What does it cost to align the spins of Np⁶⁶⁺?

Np⁶⁶⁺ (cobalt-like neptunium) has 27 electrons and a fixed nucleus, with H = Σᵢ(−½∇ᵢ² − 93/rᵢ) + W (continuum, nonrelativistic, atomic units), where W sums 1/rᵢⱼ over 351 pairs. Bound the lowest energy E(S) at total spin S = 1/2, 5/2, 9/2, 13/2, 17/2, 21/2, 25/2 and 27/2, and compare it with the ground state's, E₀.

Bounds, including those on the percentage cost of full polarization, are rounded outwards (lower ones down, upper ones up). Gaps and percentages come from the printed numbers.

The Hartree–Fock determinant [Ar] 3d⁹ ²D gives E₀ ≤ −22341. A multiplet of spin S or more has a component with 27/2 + S electrons up and 27/2 − S down, which fill levels separately. Without W, shell n holds n² of each at −4324.5/n²:

S | up, by shell | down, by shell | Σ 1/(2n²) | E(S) ≥
1/2 | 1 + 4 + 9 | 1 + 4 + 8 | 53/18 | −25467
5/2 | 1 + 4 + 9 + 2 | 1 + 4 + 6 | 139/48 | −25047
9/2 | 1 + 4 + 9 + 4 | 1 + 4 + 4 | 205/72 | −24626
13/2 | 1 + 4 + 9 + 6 | 1 + 4 + 2 | 403/144 | −24206
17/2 | 1 + 4 + 9 + 8 | 1 + 4 | 11/4 | −23785
21/2 | 1 + 4 + 9 + 10 | 1 + 2 | 41/16 | −22164
25/2 | 1 + 4 + 9 + 12 | 1 | 19/8 | −20542
27/2 | 1 + 4 + 9 + 13 | 0 | 61/32 | −16488

This already excludes S ≥ 21/2 for the ground state. Smearing the 27 electrons to Gaussians of width s lowers their repulsion, and their difference from a screening charge (charges q shaped like exp(−r²/a²)) has a positive Coulomb energy. Dropping that square gives Onsager's inequality W ≥ Σᵢu(rᵢ) − D, with u(r) = maxₛ[Σq erf(r/√(a² + s²))/r − 1/(√(2π)s)] and D = ΣΣqq′/√(π(a² + a′²)). That leaves independent electrons, whose lowest levels we add up. In −½∇² − 93/r + u with no condition on the spin, (q, a) = (1.8, 0.016), (6.9, 0.049), (18.1, 0.13) gives D ≤ 3040.70 and, per electron, the lower bounds 1s² −3970.76, 2s² −826.21, 2p⁶ −807.91, 3s² −316.93, 3p⁶ −308.26, 3d⁹ −292.22, so E₀ ≥ −19554.80 − 3040.70 ≥ −22596.

Refitting the screening for each S, and taking a determinant of that spin, brackets each excitation energy:

S | determinant | E(S) ≤ | E(S) ≥ | E(S) − E₀
1/2 | [Ar] 3d⁹ | −22341 | −22596 | 0 to 255
5/2 | [Ar] 3d⁷ 4s 4p | −22091 | −22336 | 5 to 505
9/2 | [Ar] 3d⁵ 4s 4p³ | −21831 | −22065 | 276 to 765
13/2 | [Ne] 3s² 3p⁴ 3d⁵ 4s 4p³ 4d² | −21523 | −21746 | 595 to 1073
17/2 | [Ne] 3s 3p³ 3d⁵ 4s 4p³ 4d⁴ | −21206 | −21417 | 924 to 1390
21/2 | 1s² 2s² 2p⁴ 3s 3p³ 3d⁵ 4s 4p³ 4d⁵ 4f | −19868 | −20050 | 2291 to 2728
25/2 | 1s² 2s 2p³ 3s 3p³ 3d⁵ 4s 4p³ 4d⁵ 4f³ | −18480 | −18631 | 3710 to 4116
27/2 | 1s 2s 2p³ 3s 3p³ 3d⁵ 4s 4p³ 4d⁵ 4f⁴ | −14599 | −14717 | 7624 to 7997

Here are the certificates for four of these rows. For S = 1/2, (q, a) = (1.8, 0.016), (6.9, 0.049), (18.1, 0.13) and D ≤ 3040.70 (the unrounded sum of self-energies near 80.8, 388, 1005 and cross terms near 272, 281, 1014). For S = 5/2, (q, a) = (1.5, 0.015), (5.7, 0.042), (13.5, 0.11), (6.2, 0.21) and D ≤ 2896.47 (the unrounded sum of self-energies near 59.8, 309, 661, 73.0 and cross terms near 216, 206, 49.8, 737, 186, 398). For S = 17/2, (q, a) = (1.7, 0.016), (5.4, 0.044), (9.2, 0.097), (10.6, 0.25) and D ≤ 2536.88 (the unrounded sum of self-energies near 72.1, 264, 348, 179 and cross terms near 221, 180, 81.2, 526, 254, 410). For S = 27/2, (q, a) = (2.2, 0.028), (8.3, 0.086), (16.5, 0.23) and D ≤ 1894.68 (the unrounded sum of self-energies near 69.0, 320, 472 and cross terms near 228, 177, 629). Lower bounds on the filled levels:

subshell | S = 1/2 | S = 5/2 | S = 17/2 | S = 27/2
1s | 1↑ 1↓ −3970.76 | 1↑ 1↓ −3977.06 | 1↑ 1↓ −3999.07 | 1↑ −4092.71
2s | 1↑ 1↓ −826.21 | 1↑ 1↓ −833.13 | 1↑ 1↓ −851.13 | 1↑ −893.86
2p | 3↑ 3↓ −807.91 | 3↑ 3↓ −814.87 | 3↑ 3↓ −833.74 | 3↑ −884.26
3s | 1↑ 1↓ −316.93 | 1↑ 1↓ −320.94 | 1↑ −331.46 | 1↑ −345.42
3p | 3↑ 3↓ −308.26 | 3↑ 3↓ −312.53 | 3↑ −323.78 | 3↑ −339.90
3d | 5↑ 4↓ −292.22 | 5↑ 2↓ −297.32 | 5↑ −310.27 | 5↑ −329.09
4s | empty | 1↑ −167.39 | 1↑ −171.51 | 1↑ −175.97
4p | empty | 1↑ −163.52 | 3↑ −167.90 | 3↑ −173.00
4d | empty | empty | 4↑ −161.80 | 5↑ −167.37
4f | empty | empty | empty | 4↑ −159.91

So E(1/2) ≥ −19554.80 − 3040.70 ≥ −22596, E(5/2) ≥ −19438.81 − 2896.47 ≥ −22336, E(17/2) ≥ −18879.40 − 2536.88 ≥ −21417 and E(27/2) ≥ −12821.38 − 1894.68 ≥ −14717. As −22336 > −22341, every ground state of Np⁶⁶⁺ has S ≤ 3/2. Between neighbouring rows the bounds prove E(1/2) < E(5/2), E(5/2) < E(9/2), E(9/2) < E(13/2), E(13/2) < E(17/2), E(17/2) < E(21/2), E(21/2) < E(25/2) and E(25/2) < E(27/2).

Each gap, split by evaluating the steps in the determinant, against its exchange energy X (uncertified):

S | gap | smearing loss | dropped square | the rest | X | gap/X
1/2 | 255 | 114 | 138 | 3 | 277 | 0.92
5/2 | 245 | 109 | 133 | 3 | 267 | 0.92
9/2 | 234 | 104 | 128 | 2 | 261 | 0.90
13/2 | 223 | 99 | 123 | 1 | 258 | 0.86
17/2 | 211 | 93 | 116 | 2 | 258 | 0.82
21/2 | 182 | 79 | 102 | 1 | 242 | 0.75
25/2 | 151 | 64 | 86 | 1 | 236 | 0.64
27/2 | 118 | 44 | 72 | 2 | 215 | 0.55

From S = 1/2 to 27/2 the antiparallel pairs, which no Fermi hole keeps apart, go from 182 to 0, and the smearing loss from 41% to 20% of X. Full polarization costs between 34.1% and 35.4% of the total binding energy.